A stack of three layers of electrons

Fermions with the Coulomb interaction fill parallel planes, each with density 1/(πr_s²) and a neutralizing background in that plane, with no tunnelling. In Hartree units, we bound the ground-state energy per particle, ε, for d = 0.4, 1 and 3.

Layer | Height z | Charge | r_s | Flavours | Principal masses
1 | 0 | −1 | 0.8 | 6 | 1, 4
2 | d | −1 | 0.8 | 1 | 5, 20
3 | 3d | −1 | 1 | 2 | 1

Bounds on ε are rounded outwards (lower ones down, upper ones up). Gaps and the trial's gain come from the printed numbers.

A layer with ν flavours has kinetic energy at least t = 1/(ν m r_s²), and its Fermi sea has the exchange energy −8/(3π√ν r_s), with m the masses' geometric mean and exchange reduced by the ellipse. From above, each layer is independently a sea, a polarized sea or a crystal (a polarized determinant of Gaussians on a triangular lattice). Let x be its share of the particles.

Layer | Share x | t | Exchange | Best state | Kinetic | Potential
1 | 25/66 | 0.1302 | −0.421 | sea | 0.1302 | −0.4205
2 | 25/66 | 0.1562 | −1.03 | crystal | 0.2477 | −1.1478
3 | 16/66 | 0.5000 | −0.600 | sea | 0.5000 | −0.6002
So Σxt = 0.2297 and ε ≤ −0.475.

From below (Onsager, Lieb–Narnhofer), smear each charge of layer i, and its background, over a ball of radius Rᵢ, and let zᵢⱼ be the layers' distances. By Newton's theorem that can only lower repulsion. The smeared energy is positive, once the self-energies 3x/(5R) are added. A sheet's potential is −2πn|z|, so unsmearing the backgrounds costs xᵢ⟨|zᵢⱼ + h − h′| − zᵢⱼ⟩/r_s,j² for each ordered pair of layers, h and h′ being heights in their balls. Within a layer that's 18xR/(35r_s²). For hollow shells 3/5 and 18/35 become 1/2 and 2/3.

d = 0.4 | 1 | 2 | 3
R | 0.67 | 0.65 | 0.89
R/r_s | 0.84 | 0.81 | 0.89
self-energy | 0.3392 | 0.3497 | 0.1634
own background | 0.2039 | 0.1978 | 0.1110
The overlap 1–2 (0.67 + 0.65 > 0.4) costs 0.0897, 2–3 (0.65 + 0.89 > 0.8) costs 0.0131 and 1–3 (0.67 + 0.89 > 1.2) costs 0.0004. So ε ≥ 0.2297 − 0.8523 − 0.5127 − 0.1032, which certifies −1.239.

d = 1 | 1 | 2 | 3
R | 0.81 | 0.81 | 1.08
R/r_s | 1.0 | 1.0 | 1.1
self-energy | 0.2806 | 0.2806 | 0.1347
own background | 0.2466 | 0.2466 | 0.1346
The overlap 1–2 (0.81 + 0.81 > 1) costs 0.0072. So ε ≥ 0.2297 − 0.6959 − 0.6278 − 0.0072, which certifies −1.102.

d = 3 | 1 | 2 | 3
R | 0.86 | 0.86 | 1.08
R/r_s | 1.1 | 1.1 | 1.1
self-energy | 0.2643 | 0.2643 | 0.1347
own background | 0.2618 | 0.2618 | 0.1346
No two layers' balls overlap. So ε ≥ 0.2297 − 0.6633 − 0.6582, which certifies −1.092.

ε ≥ | d = 0.4 | d = 1 | d = 3
equal shells | −1.320 (R = 0.56) | −1.163 (R = 0.68) | −1.150 (R = 0.73)
unequal shells | −1.304 | −1.153 | −1.144
unequal balls | −1.239 | −1.102 | −1.092
best gap/0.705, the trial's gain over Σxt | 108% | 89% | 88%